Casimir bounds for Cr₉ as a ring of 9

All 9 sites are Cr³⁺ (s = 3/2). H = Σ J Sᵢ·Sⱼ over 9 bonds (model values, cm⁻¹):
J = 12 on 1–2, 1–9, 2–3, 3–4, 4–5, 5–6, 6–7, 7–8, 8–9
Bound E₀, the lowest of its 262,144 energies, by splitting H into solvable pieces.

Bounds are rounded outwards (lower ones down, upper ones up). Gaps, the slack and its shares come from the printed numbers.

If H is a sum of pieces, E₀ is at least the sum of their lowest eigenvalues. S(A) sums the spins on the sites A, so S(A)² = Σ s(s+1) + 2Σ Sᵢ·Sⱼ. Two such spins of sizes a and b, coupled to c (written a ⊗ b → c), have S(A)·S(B) = [c(c+1) − a(a+1) − b(b+1)]/2. Images are under the 18 symmetries generated by (2 9)(3 8)(4 7)(5 6) and (1 2 3 4 5 6 7 8 9).

Minimizing each bond, E₀ ≥ −9×12×(3/2)×(3/2 + 1) = −405. That would need S₁·S(2,9) = −2×3.75 = −7.5, below its minimum −6.

A star is a site with some of its neighbours. A linear program shares the couplings among stars:
  6 S₁·S(2,9) ≥ −6×(3/2)×(3 + 1) = −36 [9 images]
Pairs in several pieces get their full J: 2×6 = 12 on 1–2 (and pairs equivalent by symmetry). So E₀ ≥ −9×36 = −324.

S(A)², S(B)² and S(A)·S(B) commute, so mixed pieces are solvable too, bonded or not:
  −(24/55) S₁·S(3…8) + (9/55) S(3…8)² is least at 3/2 ⊗ 2 → 7/2: −(24/55)×3 + (9/55)×6 = −18/55 [9 images]
  −(12/55) S(1,3)·S(5,6,7,8) + (3/110) S(1,3)² + (9/55) S(5,6,7,8)² is least at 3 ⊗ 2 → 5: −(12/55)×6 + (3/110)×12 + (9/55)×6 = 0 [9 images]
  (258/55) S₁·S(2,9) + (129/110) S(2,9)² is least at 3/2 ⊗ 3 → 3/2: (258/55)×(−6) + (129/110)×12 = −774/55 [9 images]
  −(84/55) S₁·S(3,8) + (21/55) S(3,8)² is least at 3/2 ⊗ 3 → 9/2: −(84/55)×(9/2) + (21/55)×12 = −126/55 [9 images]
Pairs in several pieces get their full J: 2×258/55 + 8×18/55 = 12 on 1–2; 129/55 + 6×18/55 + 3/55 − 2×12/55 − 2×24/55 − 2×84/55 = 0 on 1–3; 4×18/55 − 2×12/55 − 2×24/55 = 0 on 1–4; 42/55 + 3×18/55 − 4×12/55 − 2×24/55 = 0 on 1–5 (and pairs equivalent by symmetry). Subtract the squares' s(s+1) terms, (216/5)×(15/4) = 162. So E₀ ≥ −9×18/55 − 9×774/55 − 9×126/55 − 162 = −17172/55.

Any state's mean energy bounds E₀ from above. A collinear state with 2, 4, 6, 8 down frustrates 1–9 and gives −8×27 + 27 = −189. In a coupled state Sᵢ acts as gᵢS(A) (projection theorem), with g = 1 at first. Joining A to B adds the energy K times the product S(A)·S(B), where K = Σ J gᵢgⱼ over the bonds between them:
  Align S(2,4) to 3: g = 1/2.
  Align S(5,7) to 3: g = 1/2.
  S(5,7) with S₆, 3 ⊗ 3/2 → 3/2: product (3.75 − 12 − 3.75)/2 = −6, K = 2×12×(1/2) = 12, energy −72; g scales by (12 − 6)/3.75 = 8/5 and −3/5.
  S(2,4) with S₃, 3 ⊗ 3/2 → 3/2: product (3.75 − 12 − 3.75)/2 = −6, K = 2×12×(1/2) = 12, energy −72; g scales by (12 − 6)/3.75 = 8/5 and −3/5.
  S(2,3,4) with S₉, 3/2 ⊗ 3/2 → 3: product (12 − 3.75 − 3.75)/2 = 2.25, K = 0, energy 0; g scales by 1/2 and 1/2.
  S₁ with S(2,3,4,9), 3/2 ⊗ 3 → 3/2: product (3.75 − 3.75 − 12)/2 = −6, K = 12×(2/5) + 12×(1/2) = 10.8, energy −64.8; g scales by (3.75 − 6)/3.75 = −3/5 and 8/5.
  S(1,2,3,4,9) with S(5,6,7), 3/2 ⊗ 3/2 → 2: product (6 − 3.75 − 3.75)/2 = −0.75, K = 12×(16/25)×(4/5) = 6.144, energy −4.608; g scales by 1/2 and 1/2.
  S(1…7,9) with S₈, 2 ⊗ 3/2 → 1/2: product (0.75 − 6 − 3.75)/2 = −4.5, K = 2×12×(2/5) = 9.6, energy −43.2.
So E₀ ≤ −2×72 − 64.8 − 4.608 − 43.2 = −256.608, with S = 1/2.

method | certified E₀ | relative gap to −295.77
9 bonds | ≥ −405.00 | 37%
+ 9 stars | ≥ −324.00 | 9.5%
36 pieces as above | ≥ −312.22 | 5.6%
SDP, ⟨O†O⟩ ≥ 0 for O linear in the spins (4 moments, <0.1 s) | ≥ −380.58 | 29%
SDP, O quadratic (54 moments, 0.1 s) | ≥ −302.18 | 2.2%
collinear | ≤ −189.00 | 36%
coupled | ≤ −256.60 | 13%
matrix-product state (80 multiplets kept, S = 1/2, 2 s) | ≤ −295.77 | 0

Uncertified ⟨Sᵢ·Sⱼ⟩, averaged over images, in the matrix-product state (coupled state in brackets): −2.74 (−2.38) on 1–2. The last split's slack, −295.77 + 312.22 = 16.45, divides among its pieces by how far their means in that state (from unrounded correlations) exceed their minima:
piece | mean | minimum | share with images
(258/55) S₁·S(2,9) + (129/110) S(2,9)² | −13.254 | −774/55 | 45%
−(84/55) S₁·S(3,8) + (21/55) S(3,8)² | −1.655 | −126/55 | 35%
−(12/55) S(1,3)·S(5,6,7,8) + (3/110) S(1,3)² + (9/55) S(5,6,7,8)² | 0.24 | 0 | 13%
−(24/55) S₁·S(3…8) + (9/55) S(3…8)² | −0.19 | −18/55 | 8%
Rounding makes the shares total 101%.